A particle in a polyomino of 13 squares with one partition

· A B · ·
· C D E ·
· F G H I
J K L M ·

A to M are unit squares. A wall of zero thickness stands between F and K. Bound the lowest eigenvalue λ of the continuum −∇² in the lettered region, with ψ = 0 on its walls. Is the five-point finite-difference eigenvalue a bound here?

Bounds are rounded outwards (lower ones down, upper ones up). Gaps and percentages come from the printed bounds.

Enlarging the region lowers λ, so the enclosing 5×4 box gives λ ≥ π²(1/25 + 1/16) ≥ 1.011. Rounding it into a disc of the same area 13 also lowers it (Faber–Krahn), so λ ≥ 2.4048²π/13 ≥ 1.397. Along a wall-to-wall chord of length ℓ, the kinetic energy is at least π²/ℓ² per unit probability. Summed over the axis-parallel chords through a point, 1/ℓ² is 1/16 + 1/16 = 1/8 in G and L; 1/16 + 1/9 = 25/144 in D, F, H and M; 1/9 + 1/9 = 2/9 in C and E; 1/16 + 1/4 = 5/16 in B; 1/9 + 1/4 = 13/36 in A; 1/16 + 1 = 17/16 in I, J and K. So λ ≥ π²/8 ≥ 1.233.

The inscribed 2×3 rectangle ABCDFG gives λ ≤ 13π²/36 ≤ 3.565. A better trial state mixes the normalized ground states of four rectangles, each extended by zero: u₁ on ABCDFG (2×3, level 3.565), u₂ on CDEFGH (3×2, level 3.565), u₃ on DEGHLM (2×3, level 3.565) and u₄ on FGHI (4×1, level 10.49). Where they overlap, (∫uᵢuⱼ, ∫∇uᵢ·∇uⱼ) is (0.656, 1.44) for u₁u₂ and u₂u₃; (0.193, −0.458) for u₁u₃; (0.214, 0.369) for u₁u₄; (0.534, 1.65) for u₂u₄; (0.607, 1.05) for u₃u₄. These are rounded to the safe side, and ψ = 10u₁ + 4u₂ + 10u₃ + u₄ has ∫ψ² ≥ 381.252 and ∫|∇ψ|² ≤ 960.91, so λ ≤ 2.521.

Hersch's method gives each shared edge its own number p, and adds p∫ψ² over that edge to the energy on one side and −p∫ψ² on the other, which changes nothing in total. Each square then separates into intervals with these Robin coefficients at their ends (∞ at walls), and λ is at least the lowest square's level. The table gives each interval's two coefficients and its ground state, with rounded constants and coordinates measured within the square, and adds up the exact levels, each rounded down.

square | x ends: ground state | y ends: ground state | level ≥
A | (∞, −0.5): sin(1.17x) | (−0.7, ∞): sin(0.921(1−y)) | 1.358 + 0.847 = 2.205
B | (0.5, ∞): sin(1.84(1−x)) | (−1.4, ∞): sinh(1.14(1−y)) | 3.373 − 1.301 = 2.072
C | (∞, −0.5): sin(1.17x) | (0.1, 0.7): cos(0.825y − 0.12) | 1.358 + 0.679 = 2.037
D | (0.5, 0.8): cos(1.08x − 0.44) | (−0.1, 1.4): sin(0.892(1−y) + 0.57) | 1.155 + 0.795 = 1.950
E | (−0.8, ∞): sin(0.759(1−x)) | (−0.4, ∞): sin(1.26(1−y)) | 0.576 + 1.598 = 2.174
F | (∞, −1.1): sinh(0.553x) | (∞, −0.1): sin(1.50y) | −0.307 + 2.263 = 1.956
G | (1.1, 0.3): cos(1.07x − 0.80) | (0.9, 0.1): cos(0.898y − 0.79) | 1.148 + 0.805 = 1.953
H | (−0.3, 2.8): sin(0.938(1−x) + 0.32) | (1, 0.4): cos(1.09y − 0.74) | 0.879 + 1.193 = 2.072
I | (−2.8, ∞): sinh(2.78(1−x)) | (∞, ∞): sin(πy) | −7.720 + 9.869 = 2.149
J | (∞, −2.8): sinh(2.78x) | (∞, ∞): sin(πy) | −7.720 + 9.869 = 2.149
K | (2.8, −2.8): exp(2.8x) | (∞, ∞): sin(πy) | −7.840 + 9.869 = 2.029
L | (2.8, 0.2): sin(1.29x + 0.43) | (∞, −0.9): sin(0.542y) | 1.669 + 0.294 = 1.963
M | (−0.2, ∞): sin(1.43(1−x)) | (∞, −1): y | 2.050

Hence λ ≥ 1.950, set by D. Subdividing tightens this. Each row below uses the optimal p on its grid for the lower bound, and Rayleigh–Ritz with piecewise biquadratic functions for the upper one. Graded parts grow as 1:3:5:… from both ends.

parts per side | numbers p | functions | lower | upper | gap/upper | time
1 | 16 | 33 | 2.007 | 2.255 | 11% | 5 ms
2 equal | 84 | 169 | 2.079 | 2.224 | 6.5% | 10 ms
4 equal | 376 | 753 | 2.134 | 2.209 | 3.4% | 30 ms
8 equal | 1584 | 3169 | 2.165 | 2.202 | 1.7% | 90 ms
8 graded | 1584 | 3169 | 2.180 | 2.198 | 0.82% | 0.1 s
16 graded | 6496 | 12993 | 2.1912 | 2.1965 | 0.24% | 0.5 s

The certificate's 1.950 closes 69% of the gap between Faber–Krahn's 1.397 and the upper bound 2.1965.

On a box, the five-point Laplacian always underestimates λ. On this region it gives, in floating point:

spacing | inner points | eigenvalue | verdict
1/2 | 33 | 2.3367 | too high
1/3 | 88 | 2.2959 | too high
1/4 | 169 | 2.2718 | too high
1/6 | 409 | 2.2462 | too high
1/8 | 753 | 2.2331 | too high
1/12 | 1753 | 2.2201 | too high
1/16 | 3169 | 2.2137 | too high
1/24 | 7249 | 2.2074 | too high

So it is not a lower bound here.